A ground-state bootstrap for a spin-½ chain with XZX and ZZ terms

Each site n ∈ ℤ has a spin ½, with Pauli matrices Xₙ, Yₙ, Zₙ, and

H = Σₙ [−XₙZₙ₊₁Xₙ₊₂ − 0.75 ZₙZₙ₊₁].

Without a trial state, bound ⟨XₙZₙ₊₁Xₙ₊₂⟩ and the energy per site, e, in every translation-invariant ground state.

Bounds are rounded outwards (lower ones down, upper ones up). Widths and percentages come from the printed bounds.

A ground state is stationary and no local operator A can lower its energy, so ⟨[H, A]⟩ = 0 and ⟨A†[H, A]⟩ ≥ 0. Here

[H, Xₙ] = 2i(−0.75Zₙ₋₁Yₙ − 0.75YₙZₙ₊₁ − Xₙ₋₁YₙXₙ₊₁),
[H, Yₙ] = 2i(0.75Zₙ₋₁Xₙ + 0.75XₙZₙ₊₁ − Xₙ₋₂Zₙ₋₁Zₙ + Xₙ₋₁XₙXₙ₊₁ − ZₙZₙ₊₁Xₙ₊₂),
[H, Zₙ] = 2i(Xₙ₋₂Zₙ₋₁Yₙ + YₙZₙ₊₁Xₙ₊₂).

A semidefinite program over locally translation-invariant density matrices on three spins gives only ⟨XₙZₙ₊₁Xₙ₊₂⟩ ≥ −1. Each line adds one equation, or the real part of one inequality, rescaled and with its strings translated to the origin. It was picked for its gain and brevity, from up to 12 violated ones tried at that step. Its value at the previous optimum and the program's new bound follow. Any last steps that gained almost nothing are left out.
- A = Z₁ − 3Z₂: ⟨X₁Z₂X₃⟩ ≥ 0 (was −1.00), and now ⟨XₙZₙ₊₁Xₙ₊₂⟩ ≥ −0.001.

Starting afresh from e ≤ 1.251:
- A = X₁X₂: ⟨3Z₁Z₂ + 4X₁Z₂X₃⟩ ≥ 0 (was −5.00), and now e ≤ 0.001.
No short condition was found that clearly improves ⟨XₙZₙ₊₁Xₙ₊₂⟩ ≤ 1.

The state may be averaged over complex conjugation and over the Pauli strings that commute with H, which settles many equations. With the remaining ones that fit the window (for single strings A within it), and the inequalities of all A on k adjacent spins, the bounds are as follows. Widths are those of e, relative to the estimate |e| ≈ 1.07616 from the trial state below.

spins | k | equations | ⟨XₙZₙ₊₁Xₙ₊₂⟩ | e | width / |e| | time
3 | 2 | 0 | −0.001 to 1 | −1.251 to −0.249 | 93% | 0.06 s
4 | 2 | 0 | −0.001 to 1 | −1.251 to −0.249 | 93% | 0.07 s
5 | 3 | 2 | 0.148 to 0.963 | −1.105 to −0.660 | 41% | 0.1 s
6 | 4 | 8 | 0.269 to 0.950 | −1.098 to −0.842 | 24% | 1 s
7 | 4 | 64 | 0.353 to 0.932 | −1.093 to −0.887 | 19% | 14 s

A matrix-product state of bond dimension 32 has ⟨XₙZₙ₊₁Xₙ₊₂⟩ = 0.9090 and proves e ≤ −1.07616. On seven spins:

conditions | ⟨XₙZₙ₊₁Xₙ₊₂⟩
equations only | −0.932 to 0.932
equations, k = 1 | −0.001 to 0.932
equations, k = 2 | −0.001 to 0.932
equations, k = 3 | 0.201 to 0.932
equations, k = 4 | 0.353 to 0.932
e ≤ −1.07616 only | 0.695 to 0.952
equations, k = 4, e ≤ −1.07616 | 0.796 to 0.916

The interval from commutators, of width 0.579, is 2.3 times wider than the one from the trial energy, of width 0.257. On seven spins positivity alone gives e ≥ −1.093, and commutators add nothing to these digits. Without a trial state, the best bounds are 0.353 ≤ ⟨XₙZₙ₊₁Xₙ₊₂⟩ ≤ 0.932 and −1.093 ≤ e ≤ −0.887. They come from the first table's row for seven spins. The programs' certificates are not printed.